Bounds on the addition energy of a seven-site cluster with 10 bonds in the Hubbard model

The seven sites have one orbital each, and the 10 bonds are 1–2–3–4, 6–7, 1–3, 1–4, 2–4, 2–5, 3–5 and 3–6. The Hamiltonian is H = −t Σ hᵢⱼ + Σ εᵢnᵢ + U Σ nᵢ↑nᵢ↓, where hᵢⱼ = Σσ (c†ᵢσ cⱼσ + h.c.) hops along a bond. Here t = 1 and U = 3, so energies are in units of t. The site energy εᵢ is 2 on sites 1 and 4, and 0 elsewhere.

E(N) is the lowest energy of this finite lattice model with N electrons and any spin. We bound Δ = E(5) + E(3) − 2E(4).

Bounds are rounded outwards (lower ones down, upper ones up). Differences and percentages come from the printed numbers.

The one-electron levels are −2.9134, −1.0569, 0.2833, 0.5827, 1.5265, 2.5779 and 3, so four free electrons close a shell below a gap of 1.3402. Site by site, the frontier orbitals are (0.09, 0.26, −0.08, 0.09, 0.17, −0.68, −0.65) at −1.0569 and (0.33, 0.09, 0.15, 0.33, −0.85, 0.05, −0.17) at 0.2833.

energy | N = 3 | N = 4 | N = 5 | second difference
free electrons | −6.8837 | −7.9406 | −7.6573 | 1.3402
least interaction energy | 0 | 0 | 0 | 0
best determinant found (upper bounds) | −6.068 | −5.860 | −5.199 | 0.453
numerical eigenvector (upper bounds) | −6.233 | −6.346 | −5.701 | 0.758

The numerical eigenvectors have spins 1/2, 0 and 1/2. To prove Δ > 0, lower bounds on E(3) and E(5) must add up to more than 2×(−6.346) = −12.692. For each N we minimize ⟨H⟩ over moments for which ⟨A†B⟩ is a positive semidefinite matrix and ⟨A†(Σnᵢ − N)⟩ = 0, averaging over the symmetry (1↔4), and verify the dual solution in interval arithmetic. For N = 3 and 5 every multiplet has a member with total Sᶻ = ½, so that is fixed too. Operators that lead to an impossible sector are set to annihilate the state. Rung 0 draws A and B from 1, cᵢσ, nᵢ, nᵢ↑nᵢ↓, cᵢ↑cᵢ↓ and the spins Sᵢ, and each later rung adds a family, all together with adjoints, spin-rotated images and i ↔ j.

rung | added | most moments | seconds | E(3) ≥ | E(4) ≥ | E(5) ≥ | Δ ≥ | Δ ≤
0 | – | 223 | 0.1 | −6.884 | −7.939 | −7.646 | −1.838 | 3.944
1 | nᵢ↓cᵢ↑ on the 7 sites | 317 | 0.2 | −6.290 | −6.587 | −5.955 | 0.447 | 1.240
2 | Sᶻᵢcⱼ↑ + S⁻ᵢcⱼ↓ on the 10 bonds | 781 | 0.9 | −6.247 | −6.381 | −5.754 | 0.691 | 0.828
3 | Sᶻᵢcₖ↑ + S⁻ᵢcₖ↓ on the 7 pairs i, k two bonds apart | 1308 | 3.0 | −6.241 | −6.364 | −5.729 | 0.722 | 0.794
4 | c†ⱼ↓cᵢ↑cᵢ↓ on the 10 bonds | 2086 | 9.6 | −6.237 | −6.358 | −5.719 | 0.736 | 0.782
5 | nᵢcⱼ↑ on the 10 bonds | 2986 | 26 | −6.234 | −6.348 | −5.706 | 0.752 | 0.762
6 | c†c and cc on all 21 pairs (the D, Q and G conditions) | 3543 | 42 | −6.234 | −6.348 | −5.705 | 0.753 | 0.762

Rung 1 is the first to prove Δ > 0. By the last, four electrons are favoured over both 3 and 5 for every chemical potential between −6.346 + 6.234 = −0.112 and −5.705 + 6.346 = 0.641. Rung 2 shows that the determinants' 0.453 is too low. The last brackets on the three energies are 0.001, 0.002 and 0.004 wide, which makes that on Δ 0.009 wide, or 1.2% of the trial states' |Δ|.

Rung 5 gives these bounds when it is told less about the sector.

rung 5 with | E(3) ≥ | E(4) ≥ | E(5) ≥ | Δ ≥ | Δ ≤
no condition on Sᶻ | −6.235 | −6.348 | −5.709 | 0.748 | 0.762
only ⟨Σnᵢ⟩ = N | −6.235 | −6.348 | −5.709 | 0.748 | 0.762

These are some of the last rung's uncertified moments, with the symmetry-averaged trial states' in brackets.

moment | N = 3 | N = 4 | N = 5
⟨n₁⟩ | 0.197 (0.197) | 0.206 (0.206) | 0.363 (0.364)
⟨n₂⟩ | 0.597 (0.597) | 0.647 (0.647) | 0.703 (0.702)
⟨n₃⟩ | 0.636 (0.636) | 0.663 (0.663) | 0.704 (0.703)
⟨n₅⟩ | 0.360 (0.360) | 0.413 (0.412) | 0.970 (0.970)
⟨n₆⟩ | 0.534 (0.534) | 0.950 (0.950) | 0.962 (0.962)
⟨n₇⟩ | 0.477 (0.477) | 0.915 (0.916) | 0.934 (0.935)
Σ⟨nᵢ↑nᵢ↓⟩ | 0.158 (0.158) | 0.358 (0.359) | 0.441 (0.443)

Around other electron numbers, rung 4 gives:

N | E(N) ≥ | E(N) ≤ | Δ ≥ | trial Δ | Δ ≤
2 | −5.295 | −5.294 | – | – | –
3 | −6.237 | −6.233 | 0.813 | 0.826 | 0.834
4 | −6.358 | −6.346 | 0.736 | 0.758 | 0.782
5 | −5.719 | −5.701 | 0.963 | 1.039 | 1.075
6 | −4.081 | −4.017 | 0.393 | 0.481 | 0.609
7 | −1.922 | −1.852 | 0.411 | 0.535 | 0.675
8 | 0.788 | 0.848 | – | – | –